Local energies of the spin-1 XY chain

Each site n ∈ ℤ has a spin Sₙ of length 1 (ħ = 1), and

H = Σₙ [SˣₙSˣₙ₊₁ + 0.5 SʸₙSʸₙ₊₁].

Bound the ground-state energy per site, e, by Barta's inequality with Jastrow functions.

Bounds are rounded outwards (lower ones down, upper ones and ⟨H⟩ up), but a fraction's decimal after ≈ is rounded to the nearest. Gaps come from the printed bounds.

Turning S₁, S₃, … by π about z leaves no positive off-diagonal element. The ground state is then nonnegative, so for any ψ > 0, e is an average of the local energy Hψ/ψ per site over configurations, and at least its minimum. For spins of length s and z component m, put ψ = φ Π √binomial(2s, s + m). A step from m to m ± 1 then contributes s ∓ m in place of a square root. In patterns, +, 0 and − are m = 1, 0 and −1.

For φ = 1 the local energy is −0.5 on the repeated pattern +, −1 on 0, −1.5 on +−, −5/6 on ++0, −7/6 on ++− and −1.25 on +0+−, and a search of all patterns finds nothing lower than −1.5.

For φ = Πₙ u^((Sᶻₙ)²), lowering Sᶻₙ and lowering Sᶻₙ₊₁ multiplies φ by u^(−2Sᶻₙ − 2Sᶻₙ₊₁ + 2); lowering Sᶻₙ and raising Sᶻₙ₊₁, by u^(−2Sᶻₙ + 2Sᶻₙ₊₁ + 2) (with the values before the move).

pattern | local energy | at u = 10/9
+ | −0.5u⁻² | −0.4050
0 | −u² | −1.2346
+0 | −1 | −1.0000
+− | −1.5u⁻² | −1.2150
+000 | −0.5 − 0.5u² | −1.1173

Each piece of the local energy depends on at most two consecutive spins, so a configuration is a path through overlapping words, and the lowest is a cycle. The table shows a few, including the lowest from a search of them all, the pattern 0, so e ≥ −100/81 ≈ −1.2346.

For φ = Πₙ u^(SᶻₙSᶻₙ₊₁), lowering Sᶻₙ and lowering Sᶻₙ₊₁ multiplies φ by u^(−Sᶻₙ₋₁ − Sᶻₙ − Sᶻₙ₊₁ − Sᶻₙ₊₂ + 1); lowering Sᶻₙ and raising Sᶻₙ₊₁, by u^(−Sᶻₙ₋₁ + Sᶻₙ − Sᶻₙ₊₁ + Sᶻₙ₊₂ − 1).

pattern | local energy | at u = 7/8
+ | −0.5u⁻³ | −0.7464
0 | −0.75u⁻¹ − 0.25u | −1.0759
+0 | −0.25u⁻¹ − 0.75u | −0.9420
+− | −1.5u³ | −1.0049
+0− | −0.5 − 0.5u − (1/6)u² | −1.0651
++0− | −0.75 − 0.1875u⁻² − 0.0625u² | −1.0427

With words of four spins, the search finds no cycle below the pattern 0, so e ≥ −241/224 ≈ −1.0759.

A matrix-product state of bond dimension 16 gives e ≤ −1.02197. Each row below optimizes one factor for every product of z components of its type and of even degree. The factors printed above were simplified, so a row of the same type can do better. A gap is the distance to −1.02197 as a fraction of |e| ≈ 1.02197.

products | factors | e ≥ | gap | some lowest patterns | ⟨H⟩ in ψ | time
one site | 1 | −1.225 | 20% | 0, +− | −0.989 | 0.01 s
pairs, distance ≤ 1 | 2 | −1.071 | 4.8% | 0, +−0, ++−− | −1.0189 | 0.01 s
pairs, distance ≤ 2 | 3 | −1.047 | 2.4% | 0, +−, ++−− | −1.02153 | 0.02 s
pairs, distance ≤ 3 | 4 | −1.039 | 1.7% | +, 0, +− | −1.02174 | 0.05 s
pairs, distance ≤ 4 | 5 | −1.039 | 1.7% | +, 0, +− | not computed | 0.4 s
degree ≤ 4, distance ≤ 2 | 8 | −1.038 | 1.6% | 0, +−, ++−− | −1.02172 | 0.04 s
degree ≤ 4, distance ≤ 3 | 17 | −1.0273 | 0.52% | +, +000−, +0−+− | −1.02194 | 0.2 s

So local energies and that state give −1.0273 ≤ e ≤ −1.02197. The lower bound comes from the optimized factors of the row “degree ≤ 4, distance ≤ 3”, by a separate certificate that is not printed. For comparison, locally translation-invariant density matrices on four spins give e ≥ −1.02411 (0.06 s), a gap of 0.00214, which is 2.5 times narrower than the 0.00533 of local energies. Altogether, with those density matrices, −1.02411 ≤ e ≤ −1.02197.